Two bosons and an impurity in a one-dimensional trap

Two identical bosons A of mass 1 and an atom B of mass 3 move on a continuous line, each in a harmonic trap with ħ = ω = 1. Pairs repel by gδ(x − x′), with g(AA) = 5 and g(AB) = 10. E is the third level of odd parity of the internal motion, without the centre of mass's ½.

Bounds are rounded outwards (lower ones down, upper ones up). Gaps come from the printed numbers.

In mass-scaled coordinates this is a plane oscillator, where a pair of reduced mass μ makes a δ line of strength γ = g√μ: 5√(1/2) = 3.5355 for AA and 10√(3/4) = 8.6603 for AB. Each ordering fills a wedge of angle φ, with cos²φ = (1/2) × (3/4)/1² = 3/8 (52.24°) for AAB and cos²φ = (3/4) × (3/4)/3² = 1/16 (75.52°) for ABA. Free levels are 2, 4, 4, 6, 6, 6, 8, 8, …, and hard cores on all three pairs give 3 + 180°/52.24° in AAB, so 4 ≤ E ≤ 6.446.

In the free states with (3, 0) and (1, 2) quanta along and across AA, √π V = 3.5355 × [[1, 0], [0, 1/2]] + 2 × 8.6603 × [[0.2725, −0.0254], [−0.0254, 0.5830]] ≈ [[8.255, −0.440], [−0.440, 11.866]], with eigenvalues 8.202 and 11.919, so first order estimates 4 + 11.919/√π = 10.725, beyond even the hard-core value.

Weinstein weakens each line by letting it act on only n Hermite modes. With G their free resolvent, each negative eigenvalue of 1/γ + G(ε) is a level lifted above ε. Take ε = 5.02 and the mode x exp(−x²/2), which leaves 3.52 for the motion across. On one line G = Γ(−1.51)/2Γ(−1.01) = 0.011787. Between lines whose directions differ by θ, √π G = Σⱼ C(2j, j) 4⁻ʲ cos²ʲ⁻¹θ (cos²θ − 2j sin²θ)/(2j + 2 − ε):
AA and AB, θ = 52.24°: √(3/8) × [−1/3.02 + (7/16)/1.02 − (153/512)/0.98 − (1215/8192)/2.98 − 0.0667/4.98 + …], so the whole series gives G = −0.095492
AB and the other AB, θ = 180° − 75.52°: −√(1/16) × [−1/3.02 + (29/32)/1.02 − (177/2048)/0.98 − 0.00679/2.98 − 0.000497/4.98 + …], so G = −0.065838.
On AA and the normalized sum of the AB modes (whose coupling to AA gains √2), 1/γ + G = [[0.282843 + 0.011787, −0.135046], [−0.135046, 0.115470 + 0.011787 − 0.065838]], with eigenvalues −0.00040 and 0.356. Of three free levels under 5.02, two can stay, so E ≥ 5.02. At 5.07, [[0.324, −0.151], [−0.151, 0.097]] lifts zero of three, too few.

Rayleigh–Ritz with polynomials in each wedge's polar coordinates gives upper bounds. Gaps are relative to the shift from 4, about 1.69.
n | trial functions | lower | upper | gap | time
1 | hard cores | 5.02 | 6.45 | 85% | 80 ms
2 | hard cores | 5.54 | 6.45 | 54% | 90 ms
4 | 40 | 5.6810 | 5.6908 | 0.58% | 0.10 s
8 | 84 | 5.68619 | 5.68662 | 0.025% | 0.13 s
16 | 180 | 5.686561 | 5.686611 | 0.0030% | 0.24 s
32 | 288 | 5.6866033 | 5.6866102 | 0.00041% | 0.55 s
So 5.6866033 ≤ E ≤ 5.6866102. Eight modes give 5.516 without AA (whose trial ⟨V⟩ is 0.430) and 4.726 without AB (whose trial ⟨V⟩ is 0.134).

The same methods enclose the other low levels of this symmetry.
level | free | bounds (lower at n = 8) | all cores hard
lowest | 2 | [3.775240, 3.775328] | 1 + 180°/52.24° ≈ 4.446 in AAB
second | 4 | [5.560754, 5.560763] | 1 + 360°/75.52° ≈ 5.767 in ABA
fourth | 6 | [7.044881, 7.044884] | 3 + 360°/75.52° ≈ 7.767 in ABA
fifth | 6 | [7.535206, 7.535298] | 1 + 360°/52.24° ≈ 7.891 in AAB
sixth | 6 | [7.6154, 7.6167] | 5 + 180°/52.24° ≈ 8.446 in AAB

Scaling all couplings:
g(AA), g(AB) | lower at n = 16 | upper
0.5, 1 | 4.5476086 | 4.5476088
2.5, 5 | 5.3644913 | 5.3644929
10, 20 | 6.018886 | 6.018923
50, 100 | 6.354943 | 6.354958